Two-sided bounds on the ionization energies of o-benzyne

o-Benzyne, C₆H₄, has the SMILES C1#CC=CC=C1, whose order numbers its heavy atoms. It is held planar, with these (y, z) in Å and their images under y → −y: C1 (−0.63, 1.55), C3 (1.46, 0.45), C4 (0.70, −0.75), H on C3 (2.55, 0.45), H on C4 (1.23, −1.70). Ĥ is the Coulomb Hamiltonian of 8 electrons (32 more are frozen) in 9 orbitals: 1b₁² 10a₁² 2b₁² 1a₂² of Hartree–Fock (RHF) in cc-pVDZ, and the span of their 5 most occupied MP2 natural virtuals. Its rounded integrals define a finite-basis problem, not the continuum one. Energies are in eV, with totals counted from E(RHF) = −229.404 Eh. The Fock levels are 1b₁ −14.26, 10a₁ −10.07, 2b₁ −9.57, 1a₂ −9.54, 3b₁ 4.19, 8b₂ 4.29, 2a₂ 5.46, 3a₂ 12.79 and 11a₁ 18.75. Percentages are uncertified weights of vectors in excitations i → a of the RHF determinant (only the largest are listed).

ψ is the lowest of 1374 ¹A₁ states (in C₂v). Bound the vertical ionization energies I₁ ≤ I₂ ≤ …, counted within each symmetry, to ²A₂, ²B₁ and ²A₁ states of C₆H₄⁺ in the same orbitals, with trial spaces of up to n + 1 holes and n particles (1h, 2h1p, …) and sharp floors under higher levels. Bounds are rounded outwards. Widths are taken from the printed bounds; other table entries, intermediate steps and diagnostics use unrounded values.

As exceptions, the intervals for I + ε and comparisons between bounds come from the printed numbers. In the tables, the Ritz value θ₁ is an upper bound, and so is rounded up.

A converged Temple bound fixes ψ's energy at −3.3197. Counted from there, Ritz values θ_j are upper bounds on I_j. Let W be the Gram matrix of their residuals, with W₁₁ = σ₁². Let β_m be level m + 1, rounded down after an untimed diagonalization and proved by a Cholesky factorization, so that I_(m+1) ≥ β_m. If θ_m < β_m, the eigenvalues of the m×m matrix θ_j δ_jk − W_jk/√((β_m − θ_j)(β_m − θ_k)) are lower bounds on I₁ to I_m (Lehmann; Temple for m = 1).

²A₂ has 1524 states, beginning with 84% 1a₂ hole, 86% 10a₁ 2b₁ → 8b₂, 61% 2b₁ 1a₂ → 3b₁ and 37% 2b₁² → 2a₂, and β₁ = 13.69, β₂ = 15.35 and β₃ = 16.38. The bare 1a₂ hole has θ = 9.536 + 3.320, and 19% of its variance is from 2h1p terms; its largest part is 16% 10a₁² 1a₂ → 8b₂². At 4h3p, θ₁ = 9.584, θ₂ = 13.786, W₁₁ = 5.493, W₂₂ = 3.605 and |W₁₂| = 0.009443. Temple gives I₁ ≥ 9.584 − 5.493/(13.69 − 9.584) ≈ 8.24. For m = 2 the diagonal is 9.584 − 5.493/5.766 = 8.63 and 13.786 − 3.605/1.564 = 11.48, and the coupling 0.009443/√(5.766×1.564) = 0.00314, so I₁ ≥ 8.63 and I₂ ≥ 11.48.
space | size | ms | θ₁ | σ₁ | I₁ ≥ (m = 1) | I₁ ≥ (m = 2) | I₁ ≥ (m = 3) | I₂ without β₁
1h | 1 | 2 | 12.86 | 8.94 | −82.85 | – | – | –
2h1p | 23 | 4 | 11.90 | 7.82 | −22.26 | – | – | ≤ 15.83
3h2p | 158 | 5 | 9.78 | 3.47 | 6.69 | −35.87 | – | [7.61, 14.85]
4h3p | 552 | 21 | 9.59 | 2.34 | 8.24 | 8.63 | 6.52 | [11.48, 13.79]
5h4p | 1077 | 120 | 9.458 | 0.707 | 9.339 | 9.373 | 9.384 | [13.22, 13.72]
6h5p | 1419 | 250 | 9.451 | 0.321 | 9.426 | 9.432 | 9.435 | [13.6827, 13.6920]
At 5h4p, m = 3 is 1.6 times as tight as Temple. At 3h2p, m = 2 is 15 times looser than Temple.

²B₁ has 1524 states, beginning with 83% 2b₁ hole, 61% 1b₁ hole, 84% 10a₁ 1a₂ → 8b₂ and 46% 1a₂² → 3b₁, and β₁ = 12.53, β₂ = 13.45 and β₃ = 15.72. The bare 2b₁ hole has θ = 9.575 + 3.320, and 21% of its variance is from 2h1p terms; its largest part is 18% 10a₁² 2b₁ → 8b₂². At 3h2p, Temple gives I₁ ≥ 9.818 − 3.330²/(12.53 − 9.818) ≈ 5.72.
space | size | ms | θ₁ | σ₁ | I₁ ≥ (m = 1) | I₁ ≥ (m = 2) | I₁ ≥ (m = 3) | I₂ without β₁
1h | 2 | 3 | 12.90 | 8.54 | – | – | – | ≤ 17.58
2h1p | 22 | 5 | 11.96 | 7.44 | −83.80 | – | −329 | [−83.12, 15.15]
3h2p | 160 | 6 | 9.82 | 3.33 | 5.72 | −57.79 | −8.74 | [6.77, 13.19]
4h3p | 550 | 22 | 9.65 | 2.31 | 7.79 | 4.47 | 8.76 | [10.63, 12.71]
5h4p | 1080 | 120 | 9.519 | 0.646 | 9.380 | 9.412 | 9.451 | [12.32, 12.55]
6h5p | 1416 | 250 | 9.513 | 0.318 | 9.479 | 9.487 | 9.496 | [12.496, 12.537]
At 4h3p, m = 3 is 2.1 times as tight as Temple. At 3h2p, m = 2 is 16 times looser than Temple.

²A₁ has 1500 states, beginning with 84% 10a₁ hole, 77% 2b₁ 1a₂ → 8b₂, 39% 10a₁ 2b₁ → 3b₁ and 33% 2b₁ 1a₂ → 8b₂, and β₁ = 15.44, β₂ = 15.85 and β₃ = 15.99. The bare 10a₁ hole has θ = 10.066 + 3.320, and 24% of its variance is from 2h1p terms; its largest part is 12% 10a₁ 2b₁ 1a₂ → 3b₁ 2a₂. At 3h2p, Temple gives I₁ ≥ 10.469 − 3.070²/(15.44 − 10.469) ≈ 8.57.
space | size | ms | θ₁ | σ₁ | I₁ ≥ (m = 1) | I₁ ≥ (m = 2) | I₁ ≥ (m = 3)
1h | 1 | 2 | 13.39 | 8.22 | −19.54 | – | –
2h1p | 19 | 5 | 12.36 | 6.75 | −2.41 | – | –
3h2p | 154 | 6 | 10.47 | 3.07 | 8.57 | – | –
4h3p | 540 | 21 | 10.33 | 2.11 | 9.45 | 5.36 | –
5h4p | 1065 | 120 | 10.211 | 0.526 | 10.157 | 10.160 | 9.938
6h5p | 1395 | 260 | 10.207 | 0.281 | 10.191 | 10.192 | 10.192
At 4h3p, m = 2 is 5.6 times looser than Temple.

The best bounds, including those from β, compare with Koopmans' theorem (ε is the Fock level, as rounded) as follows, for the distinct tabulated levels enclosed to within 2 eV:
state | largest part | I | width/I | Koopmans' −ε | I + ε
1 ²A₂ | 84% 1a₂ hole | [9.435, 9.451] | 0.17% | 9.54 | [−0.105, −0.089]
1 ²B₁ | 83% 2b₁ hole | [9.496, 9.513] | 0.18% | 9.57 | [−0.074, −0.057]
1 ²A₁ | 84% 10a₁ hole | [10.192, 10.207] | 0.15% | 10.07 | [0.122, 0.137]
2 ²B₁ | 61% 1b₁ hole | [12.53, 12.537] | 0.056% | 14.26 | [−1.730, −1.723]
2 ²A₂ | 86% 10a₁ 2b₁ → 8b₂ | [13.69, 13.6920] | 0.015% | – | –